How a Zeeman field on C4 polarizes the rest of 4-fluoropyridine

4-Fluoropyridine, C₅H₄FN, is the planar ring N–CH–CH–C(F)–CH–CH, numbered 1 to 6 in that order, with F7 on C4. The ring atoms lie on a circle in the yz plane, with z pointing from its centre to N1 and numbers increasing from +z towards +y, and outside bonds are radial. Its bonds, and their symmetric copies, are N1–C2 = 1.33, C2–C3 = 1.40, C3–C4 = 1.39, C4–F7 = 1.33 and C–H = 1.09 Å. Ĥ is the Coulomb Hamiltonian of 8 π electrons (42 more are frozen) in 7 orbitals: π₁² π₂² π₃² π₄² of Hartree–Fock (RHF) in cc-pVDZ, and the 3 virtual π combinations closest to the STO-3G space. Its rounded integrals define a finite-basis problem, not the continuum one. Energies are in Eh, with totals counted from E(RHF) = −345.569 Eh. The Fock levels are π₁ −0.710 (85% on F7), π₂ −0.546 (29% on N1), π₃ −0.381 (29% each on C4 and N1), π₄ −0.360 (26% each on C3 and C5), π₅ 0.205 (35% on C4), π₆ 0.212 (26% each on C2 and C6) and π₇ 0.437. Percentages are uncertified weights of orbitals on atoms and, below, of vectors in excitations i → a of the RHF determinant (only the largest are listed).

ψ is the lowest of 260 ¹A₁ states (in C₂v), with energy E₀. Let O_b be the π spin S_z on atom b, in Löwdin-orthogonalized projections of the valence STO-3G functions. Adding −εO_a to Ĥ, where a is C4, changes ⟨O_b⟩ by εR_b to first order. Bound R_b, first when b is C2. Bounds are rounded outwards. Widths are taken from the printed bounds; other table entries, intermediate steps and diagnostics use unrounded values.

As an exception, the self-response's ratio to the uncoupled one comes from the printed numbers. Its range is rounded outwards.

R_b = 2⟨f|K⁻¹|g⟩, where K = Ĥ − E₀, and f and g are O_aψ and O_bψ, both triplets. An untimed diagonalization, then verified, supplies ψ and the gap in K ⪰ Δ for each symmetry in which f has a part:
symmetry | states | lowest state | Δ | f consists of | ‖f‖ | ‖g‖ | ⟨f, g⟩
³A₁ | 290 | 49% π₄ → π₆ | 0.190 | 40% π₃ → π₅ and 18% π₃ → π₇ | 0.3938 | 0.2966 | 0.0148

For any x and y, with residuals r = f − Kx and s = g − Ky, J = ⟨f, y⟩ + ⟨x, s⟩ is off by ⟨r|K⁻¹|s⟩. As ‖2K⁻¹ − 1/Δ‖ ≤ 1/Δ, R_b lies in 2J + (⟨r, s⟩ ± ‖r‖‖s‖)/Δ (Barnsley–Robinson). With x = y = 0 this is (0.01482 ± 0.3938×0.2966)/0.190 ≈ [−0.54, 0.70]. Taking x = f/ω, with f's mean excitation energy ω = 0.344, and y likewise, gives 0.2006 + (0.01035 ± 0.2062×0.1548)/0.190 ≈ [0.08, 0.43]. Later rows make J stationary in larger spaces: the span of O_cψ over all atoms c, or excitations of the determinant. Widths are relative to the uncertified R_b = 0.275.
x and y | dimension | ms | 2J | centre shift | ± | R_b | relative width | R_a
x = y = 0 | 0 | 2 | 0 | 0.078 | 0.615 | [−0.54, 0.70] | 451% | [0.00, 1.64]
x ∝ f, y ∝ g | 1 | 2 | 0.201 | 0.054 | 0.168 | [0.08, 0.43] | 127% | [0.90, 1.35]
span of all O_cψ | 4 | 2 | 0.208 | 0.092 | 0.128 | [0.17, 0.43] | 95% | [1.01, 1.28]
singles | 7 | 3 | 0.197 | 0.191 | 0.528 | [−0.14, 0.92] | 385% | [0.78, 2.02]
up to doubles | 47 | 3 | 0.165 | 0.227 | 0.487 | [−0.10, 0.88] | 356% | [0.87, 1.97]
up to triples | 155 | 4 | 0.2735 | 0.0113 | 0.0455 | [0.239, 0.331] | 33% | [1.08, 1.21]
up to quadruples | 251 | 6 | 0.2714 | 0.0187 | 0.0255 | [0.264, 0.316] | 19% | [1.095, 1.150]
up to quintuples | 287 | 6 | 0.2751472 | 0.0000096 | 0.0000126 | [0.275144, 0.275170] | 0.0095% | [1.101210, 1.101290]

The 4 vectors made from the correlated ψ give an interval 3.8 times narrower than the 47 excitations of the determinant.

For all atoms, beside the uncertified sum over uncoupled RHF orbitals:
b | bonds from C4 | ⟨f, g⟩ | uncoupled | x ∝ f, y ∝ g | span of all O_cψ | up to quintuples | first of all the trial spaces to fix the sign
C4 | 0 | 0.1551 | 0.340 | [0.90, 1.35] | [1.01, 1.28] | [1.101210, 1.101290] | x ∝ f, y ∝ g
C3, C5 | 1 | −0.0759 | −0.138 | [−0.81, −0.46] | [−0.80, −0.53] | [−0.631217, −0.631186] | x ∝ f, y ∝ g
F7 | 1 | −0.0075 | −0.007 | [−0.010, 0.045] | [0.014, 0.048] | [0.029651, 0.029692] | span of all O_cψ
C2, C6 | 2 | 0.0148 | 0.002 | [0.08, 0.43] | [0.17, 0.43] | [0.275144, 0.275170] | x ∝ f, y ∝ g
N1 | 3 | −0.0255 | −0.062 | [−0.57, −0.20] | [−0.59, −0.30] | [−0.418849, −0.418815] | x ∝ f, y ∝ g

Alternation of the sign with the number of bonds provably fails at F7. The uncoupled estimate has the wrong sign at F7. By the best bounds on R_a, the self-response is 3.23 to 3.24 times the uncoupled one.